Casimir bounds for a Heisenberg magnet on an infinite decorated chain of four sites per cell

Site i has spin sᵢ and spin vector Sᵢ (ħ = 1). H is the sum of h over all shifts of the site numbers by multiples of 4. Enclose the ground-state energy per cell, e₀, for
  (a) h = S₁·S₄ + S₁·S₅ + 2S₂·S₄ + 2S₂·S₅ + S₃·S₄ + S₄·S₈, with spin 3/2 on sites 1, 2 and 4; 1 on site 3
  (b) h = 3S₁·S₄ + 3S₁·S₅ + 2S₂·S₄ + 2S₂·S₅ + 2S₃·S₄ + 3S₄·S₈, with all spins 1
  (c) h = S₁·S₄ + S₁·S₅ + S₂·S₄ + S₂·S₅ + S₃·S₄ + S₄·S₈, with spin 1/2 on sites 1, 3 and 4; 3/2 on site 2

(a) Giving each term its own lowest eigenvalue, e₀ ≥ −115/4. Larger blocks can do better, and the addition of angular momenta solves some of them. Translates of a term count as the same term.

If the spins of two groups of sites add up to p ≥ q, the scalar product of their spin vectors is at least −q(p + 1). Allowing stars (a site with some of its neighbours), write h as the sum of the left sides in
  (1/2)S₃·S₄ ≥ −(1/2)·1·(5/2) = −5/4
  (1/2)S₅·(S₁ + S₂ + S₈ + S₉) ≥ −(1/2)·(3/2)·7 = −21/4
  (3/2)S₂·(S₄ + S₅) ≥ −(3/2)·(3/2)·4 = −9
  (1/2)S₈·(S₄ + S₅ + S₆ + S₇ + S₁₂) ≥ −(1/2)·(3/2)·8 = −6
The shared terms add up: 1/2 + 1/2 = 1 for S₃·S₄, S₁·S₄; (1/2)·2 = 1 for S₁·S₅, S₄·S₈; 1/2 + 3/2 = 2 for S₂·S₅; 3/2 + 1/2 = 2 for S₂·S₄. So e₀ ≥ −43/2 = −21.5. Allowing bipartite blocks (two groups with every bond between them) gains nothing.

For an upper bound, take the state, repeated every eight sites, with
  S₁ᶻ = S₂ᶻ = S₈ᶻ = 3/2, S₃ᶻ = 1, S₄ᶻ = S₅ᶻ = S₆ᶻ = −3/2, S₇ᶻ = −1
A bond between separate factors of the state gives ⟨Sᵢᶻ⟩⟨Sⱼᶻ⟩. Two cells give e₀ ≤ [(3/2)·(−3/2) + (3/2)·(−3/2) + 2·(3/2)·(−3/2) + 2·(3/2)·(−3/2) − 3/2 + (−3/2)·(3/2) + (−3/2)·(3/2) + (−3/2)·(3/2) + 2·(−3/2)·(3/2) + 2·(−3/2)·(3/2) + (−1)·(3/2) + (3/2)·(−3/2)]/2 = −69/4 = −17.25.

Hence −21.5 ≤ e₀ ≤ −17.25, a gap of 25% of the trial energy's depth below the spectrum's mean (at 0).

(b) Term by term, e₀ ≥ −30.

Allowing stars, write h as the sum of the left sides in
  (1/2)S₅·S₂ ≥ −(1/2)·1·2 = −1
  (3/2)S₅·(S₁ + S₂ + S₈ + S₉) ≥ −(3/2)·1·5 = −15/2
  (1/2)S₄·(S₂ + S₃) ≥ −(1/2)·1·3 = −3/2
  (3/2)S₈·(S₄ + S₅ + S₆ + S₇ + S₁₂) ≥ −(3/2)·1·6 = −9
Here 1/2 + 3/2 = 2 for S₂·S₅, S₂·S₄, S₃·S₄; (3/2)·2 = 3 for S₁·S₅, S₄·S₈; 3/2 + 3/2 = 3 for S₁·S₄. So e₀ ≥ −19. Allowing bipartite blocks gains nothing.

For an upper bound, take the state, repeated every eight sites, with
  S₁ᶻ = S₂ᶻ = S₃ᶻ = S₈ᶻ = 1, S₄ᶻ = S₅ᶻ = S₆ᶻ = S₇ᶻ = −1
Two cells give e₀ ≤ [3·(−1) + 3·(−1) + 2·(−1) + 2·(−1) + 2·(−1) + 3·(−1) + 3·(−1) + 3·(−1) + 2·(−1) + 2·(−1) + 2·(−1) + 3·(−1)]/2 = −15.

Hence −19 ≤ e₀ ≤ −15, a gap of 27% of the trial energy's depth below the spectrum's mean (at 0).

(c) Term by term, e₀ ≥ −11/2.

Allowing stars, write h as the sum of the left sides in
  (1/2)S₅·S₂ ≥ −(1/2)·(1/2)·(5/2) = −5/8
  (1/2)S₅·(S₁ + S₂ + S₈ + S₉) ≥ −(1/2)·(1/2)·4 = −1
  (1/2)S₄·(S₂ + S₃) ≥ −(1/2)·(1/2)·3 = −3/4
  (1/2)S₈·(S₄ + S₅ + S₆ + S₇ + S₁₂) ≥ −(1/2)·(1/2)·(9/2) = −9/8
Here 1/2 + 1/2 = 1 for S₂·S₅, S₁·S₄, S₂·S₄, S₃·S₄; (1/2)·2 = 1 for S₁·S₅, S₄·S₈. So e₀ ≥ −7/2 = −3.5. Allowing bipartite blocks gains nothing.

For an upper bound, take the state, repeated every eight sites, with
  S₂ and S₅ coupled to spin 1 up, with scalar product −5/4 and ⟨S₂ᶻ⟩ = 5/4, ⟨S₅ᶻ⟩ = −1/4
  S₈ + S₉ (spin 1) and S₆ + S₇ + S₁₂ (spin 5/2) coupled to spin 3/2 down, with scalar product −7/2 and ⟨S₆ᶻ⟩ = −63/50, ⟨S₇ᶻ⟩ = ⟨S₁₂ᶻ⟩ = −21/50, ⟨S₈ᶻ⟩ = ⟨S₉ᶻ⟩ = 3/10
  S₃ᶻ = 1/2
The moments follow from a rule: if spins p and q are coupled to total spin S with Sᶻ = S, the first has the mean z component [S(S+1) + p(p+1) − q(q+1)]/(2S + 2). In a group of sites at its largest spin p, Sᵢ acts as sᵢ/p times the group's spin, and an inner bond gives sᵢsⱼ. Two cells give e₀ ≤ [−7/20 + (3/10)·(−1/4) + (5/4)·(−21/50) − 5/4 + (1/2)·(−21/50) + (−21/50)·(3/10) + (−1/4)·(3/10) + (−1/4)·(3/10) − 21/20 − 21/20 − 7/20 − 7/20]/2 = −2.743.

Hence −3.5 ≤ e₀ ≤ −2.743, a gap of 28% of the trial energy's depth below the spectrum's mean (at 0).